Anticommutation bounds for Ising bonds with mixed axes in a field on a pentagonal bipyramid

With Pauli matrices X, Y, Z on 7 sites, H is the sum of
3XᵢXⱼ on i–j = 1–6, 1–7, 2–6, 2–7, 3–6, 3–7, 4–6, 4–7, 5–6, 5–7
2ZᵢZⱼ on i–j = 1–2, 1–5, 2–3, 3–4, 4–5
−2Zᵢ on every site
Bound its lowest eigenvalue E₀.

Bounds, including those on the stars' eigenvalues, are rounded outwards (lower ones down, upper ones up). Percentages come from the printed bounds.

The 22 terms alone give E₀ ≥ −10×3 − 12×2 = −54. If strings P anticommute in pairs, (Σ cP)² = Σ c². Split H into such groups, and add up their minima:
  3X₁X₆ − 2Z₁ ≥ −√13
  3X₁X₇ + 2Z₁Z₅ ≥ −√13
  3X₂X₆ − 2Z₆ ≥ −√13
  3X₂X₇ − 2Z₂ ≥ −√13
  3X₃X₆ + 2Z₂Z₃ ≥ −√13
  3X₃X₇ − 2Z₃ ≥ −√13
  3X₄X₆ + 2Z₃Z₄ ≥ −√13
  3X₄X₇ − 2Z₇ ≥ −√13
  3X₅X₆ + 2Z₄Z₅ ≥ −√13
  3X₅X₇ − 2Z₅ ≥ −√13
  2Z₁Z₂ ≥ −2
  −2Z₄ ≥ −2
So E₀ ≥ −10×√13 − 2×2 ≥ −40.056.

Halving some terms between two groups does better:
  3X₁X₆ + 2Z₁Z₂ ≥ −√13
  3X₁X₇ − 2Z₁ ≥ −√13
  3X₂X₆ − 2Z₆ ≥ −√13
  3X₂X₇ − 2Z₂ ≥ −√13
  3X₃X₆ − 2Z₃ ≥ −√13
  3X₃X₇ + 2Z₂Z₃ ≥ −√13
  3X₄X₆ + 2Z₃Z₄ ≥ −√13
  1.5X₄X₇ − 2Z₄ ≥ −2.5
  1.5X₄X₇ − 2Z₇ ≥ −2.5
  3X₅X₆ + 2Z₁Z₅ ≥ −√13
  1.5X₅X₇ + 2Z₄Z₅ ≥ −2.5
  1.5X₅X₇ − 2Z₅ ≥ −2.5
So E₀ ≥ −8×√13 − 4×2.5 ≥ −38.845.

Or split H into stars, each with the field on a site and half of each of its bonds. Their lowest eigenvalues are at least −5.001 for {1…5} and −7.763 for {6,7}, so E₀ ≥ −40.531.

From above, take a stabilizer state with X₁X₆ = X₁X₇ = X₂X₆ = X₃X₆ = X₄X₆ = X₅X₆ = −1. Then X₂X₇ = X₁X₆·X₁X₇·X₂X₆ = −1, X₃X₇ = X₁X₆·X₁X₇·X₃X₆ = −1, X₄X₇ = X₁X₆·X₁X₇·X₄X₆ = −1 and X₅X₇ = X₁X₆·X₁X₇·X₅X₆ = −1. The other 12 terms average 0, as each anticommutes with one of these (Z₁Z₂ with X₁X₆, Z₁Z₅ with X₁X₆, Z₂Z₃ with X₂X₆, Z₃Z₄ with X₃X₆, Z₄Z₅ with X₄X₆, Z₁ with X₁X₆, Z₂ with X₂X₆, Z₃ with X₃X₆, …). So E₀ ≤ −10×3 = −30.

Diagonalization certifies −32.04069 ≤ E₀ ≤ −32.04068. Relative to that upper bound, the groups are 21% off, the stars 26% and the stabilizer state 6.4%. A moment bound minimizes ⟨H⟩ requiring only ⟨O†O⟩ ≥ 0, for O in the span of 1 and:
  the 21 single Paulis (14 moments after symmetry): E₀ ≥ −39.222, 22% off
  the 22 terms, knowing only which anticommute (Lovász): E₀ ≥ −38.419, 20% off
  the terms, with their true products (21 moments): E₀ ≥ −33.513, 4.6% off
  + all strings on a site or bond (108 moments, 0.3 s): E₀ ≥ −32.056, 0.048% off
  + products of touching terms (121 moments, 0.6 s): E₀ ≥ −32.0447, 0.013% off
  + products of any two terms (182 moments, 3 s): E₀ ≥ −32.0407, <0.001% off

Uncertified means of each type of term:
term | Lovász | last relaxation | a ground state
XX | −0.781 | −0.947 | −0.947
ZZ | −0.625 | −0.122 | −0.122
Z | 0.625 | 0.173 | 0.173